A ground-state bootstrap for a spin-½ chain with XXZ, ZXX, YZY, XZ and ZX terms

Each site n ∈ ℤ has a spin ½, with Pauli matrices Xₙ, Yₙ, Zₙ, and

H = Σₙ [XₙXₙ₊₁Zₙ₊₂ + ZₙXₙ₊₁Xₙ₊₂ − 0.5 YₙZₙ₊₁Yₙ₊₂ − XₙZₙ₊₁ − ZₙXₙ₊₁].

Without a trial state, bound ⟨ZₙXₙ₊₁Xₙ₊₂⟩ and the energy per site, e, in every translation-invariant ground state.

Bounds are rounded outwards (lower ones down, upper ones up). Widths and percentages come from the printed bounds.

A ground state is stationary and no local operator A can lower its energy, so ⟨[H, A]⟩ = 0 and ⟨A†[H, A]⟩ ≥ 0. Here

[H, Xₙ] = 2i(−Xₙ₋₁Yₙ − YₙXₙ₊₁ + Xₙ₋₂Xₙ₋₁Yₙ + 0.5Yₙ₋₂Zₙ₋₁Zₙ − 0.5Yₙ₋₁YₙYₙ₊₁ + YₙXₙ₊₁Xₙ₊₂ + 0.5ZₙZₙ₊₁Yₙ₊₂),
[H, Yₙ] = 2i(Xₙ₋₁Xₙ − Zₙ₋₁Zₙ + XₙXₙ₊₁ − ZₙZₙ₊₁ − Xₙ₋₂Xₙ₋₁Xₙ + Zₙ₋₂Xₙ₋₁Zₙ + Xₙ₋₁ZₙZₙ₊₁ + 0.5Yₙ₋₁XₙYₙ₊₁ + Zₙ₋₁ZₙXₙ₊₁ − XₙXₙ₊₁Xₙ₊₂ + ZₙXₙ₊₁Zₙ₊₂),
[H, Zₙ] = 2i(Zₙ₋₁Yₙ + YₙZₙ₊₁ − 0.5Yₙ₋₂Zₙ₋₁Xₙ − Zₙ₋₂Xₙ₋₁Yₙ − Xₙ₋₁YₙZₙ₊₁ − Zₙ₋₁YₙXₙ₊₁ − 0.5XₙZₙ₊₁Yₙ₊₂ − YₙXₙ₊₁Zₙ₊₂).

A semidefinite program over locally translation-invariant density matrices on four spins gives only ⟨ZₙXₙ₊₁Xₙ₊₂⟩ ≥ −0.708. Each line adds one equation, or the real part of one inequality, rescaled and with its strings translated to the origin. It was picked for its gain and brevity, from up to 12 violated ones tried at that step. Its value at the previous optimum and the program's new bound follow. Any last steps that gained almost nothing are left out.
- A = Z₁Y₂: ⟨2Z₁ − 2Z₁X₂ − 2Z₁X₂X₃ − 2Z₁Y₂Y₃ + 2Z₁Z₂Z₃ + Y₁Z₂X₃Y₄ + 2Z₁X₂X₃X₄ + 2Z₁X₂Y₃Y₄ − 2Z₁Z₂X₃Z₄⟩ = 0 (was 1.41), and still ⟨ZₙXₙ₊₁Xₙ₊₂⟩ ≥ −0.708.
- A = Y₁: ⟨4X₁X₂ − 4Z₁Z₂ − 4X₁X₂X₃ + 2X₁Z₂Z₃ + Y₁X₂Y₃ + 4Z₁X₂Z₃ + 2Z₁Z₂X₃⟩ = 0 (was −1.99), and now ⟨ZₙXₙ₊₁Xₙ₊₂⟩ ≥ −0.703.

Starting afresh from ⟨ZₙXₙ₊₁Xₙ₊₂⟩ ≤ 0.708:
- A = Z₂ − iZ₁Y₂: ⟨4X₁ + 4X₁Z₂ + 8Z₁X₂ − 4Z₁Z₃ − 6X₁X₂Z₃ + 3Y₁Z₂Y₃ − 10Z₁X₂X₃ + 4Z₁X₃Z₄⟩ ≥ 4 (was −7.07), and now ⟨ZₙXₙ₊₁Xₙ₊₂⟩ ≤ 0.482.
- A = X₁ + iY₁X₂: ⟨4X₁ + 4X₁Z₂ + 8Z₁X₂ − 4X₁X₃ − 6X₁X₂Z₃ + 2X₁Y₂Y₃ + 5Y₁Z₂Y₃ − 10Z₁X₂X₃ + 4X₁X₂X₄⟩ ≥ 4 (was 2.06), and now ⟨ZₙXₙ₊₁Xₙ₊₂⟩ ≤ 0.445.
- A = Z₁Y₂: ⟨2Z₁ − 2Z₁X₂ − 2Z₁X₂X₃ − 2Z₁Y₂Y₃ + 2Z₁Z₂Z₃ + Y₁Z₂X₃Y₄ + 2Z₁X₂X₃X₄ + 2Z₁X₂Y₃Y₄ − 2Z₁Z₂X₃Z₄⟩ = 0 (was −1.13), and now ⟨ZₙXₙ₊₁Xₙ₊₂⟩ ≤ 0.424.
- A = Y₁X₂: ⟨2X₁ − Y₁Y₂ + 2Z₁Z₂ − 2X₁X₃ + 2Z₁Z₃ + 2X₁X₂X₃ − 2Y₁Y₂X₃ − 2Z₁Z₂X₃ − 2X₁X₂X₃X₄ + 2Y₁Y₂X₃X₄ + Y₁Z₂Z₃Y₄ + 2Z₁X₂Z₃X₄⟩ = 0 (was 1.05), and now ⟨ZₙXₙ₊₁Xₙ₊₂⟩ ≤ 0.414.

Starting afresh from e ≤ 2.177:
- A = Y₂ − iX₁X₂: ⟨4X₁ + 8X₁Z₂ − 4Y₁Y₂ + 8Z₁X₂ − 4X₁X₃ − 10X₁X₂Z₃ + 4Y₁Y₂X₃ + 3Y₁Z₂Y₃ − 10Z₁X₂X₃ + 4X₁X₃X₄⟩ ≥ 4 (was −27.46), and now e ≤ 0.286.
- A = 3X₁ + iY₁X₂: ⟨12X₁ + 20X₁Z₂ + 24Z₁X₂ − 12X₁X₃ − 22X₁X₂Z₃ + 6X₁Y₂Y₃ + 29Y₁Z₂Y₃ − 26Z₁X₂X₃ + 12X₁X₂X₄⟩ ≥ 12 (was −18.10), and now e ≤ 0.161.
- A = X₁Y₂ − 3Y₁Z₂: ⟨60X₁Z₂ + 12Y₁Y₂ + 20Z₁X₂ + 12X₁X₃ + 12Z₁Z₃ − 62X₁X₂Z₃ − 12X₁Y₂Y₃ + 11Y₁Z₂Y₃ − 22Z₁X₂X₃ − 12X₁X₂X₄ − 12Z₁X₃Z₄⟩ ≥ 0 (was −18.95), and now e ≤ 0.117.

The state may be averaged over complex conjugation and over the Pauli strings that commute with H, which settles many equations. With the remaining ones that fit the window (for single strings A within it), and the inequalities of all A on k adjacent spins, the bounds are as follows. Widths are those of e, relative to the estimate |e| ≈ 2.08617 from the trial state below.

spins | k | equations | ⟨ZₙXₙ₊₁Xₙ₊₂⟩ | e | width / |e| | time
3 | 1 | 1 | −1 to 0.953 | −2.786 to 0.235 | 145% | 0.06 s
4 | 2 | 5 | −0.702 to 0.279 | −2.177 to 0.001 | 104% | 0.2 s
5 | 3 | 22 | −0.538 to −0.108 | −2.1220 to −0.947 | 56% | 2 s
6 | 3 | 92 | −0.507 to −0.146 | −2.111 to −0.993 | 54% | 28 s

A matrix-product state of bond dimension 32 has ⟨ZₙXₙ₊₁Xₙ₊₂⟩ = −0.4326 and proves e ≤ −2.08617. On five spins:

conditions | ⟨ZₙXₙ₊₁Xₙ₊₂⟩
equations only | −0.561 to 0.561
equations, k = 1 | −0.561 to 0.526
equations, k = 2 | −0.561 to 0.151
equations, k = 3 | −0.538 to −0.108
e ≤ −2.08617 only | −0.502 to −0.376
equations, k = 3, e ≤ −2.08617 | −0.475 to −0.401

The interval from commutators, of width 0.430, is 3.4 times wider than the one from the trial energy, of width 0.126. On five spins positivity alone gives e ≥ −2.1232, and commutators raise that to −2.1220, closing about 3% of its gap to −2.08617. Without a trial state, the best bounds are −0.507 ≤ ⟨ZₙXₙ₊₁Xₙ₊₂⟩ ≤ −0.146 and −2.111 ≤ e ≤ −0.993. They come from the first table's row for six spins. The programs' certificates are not printed.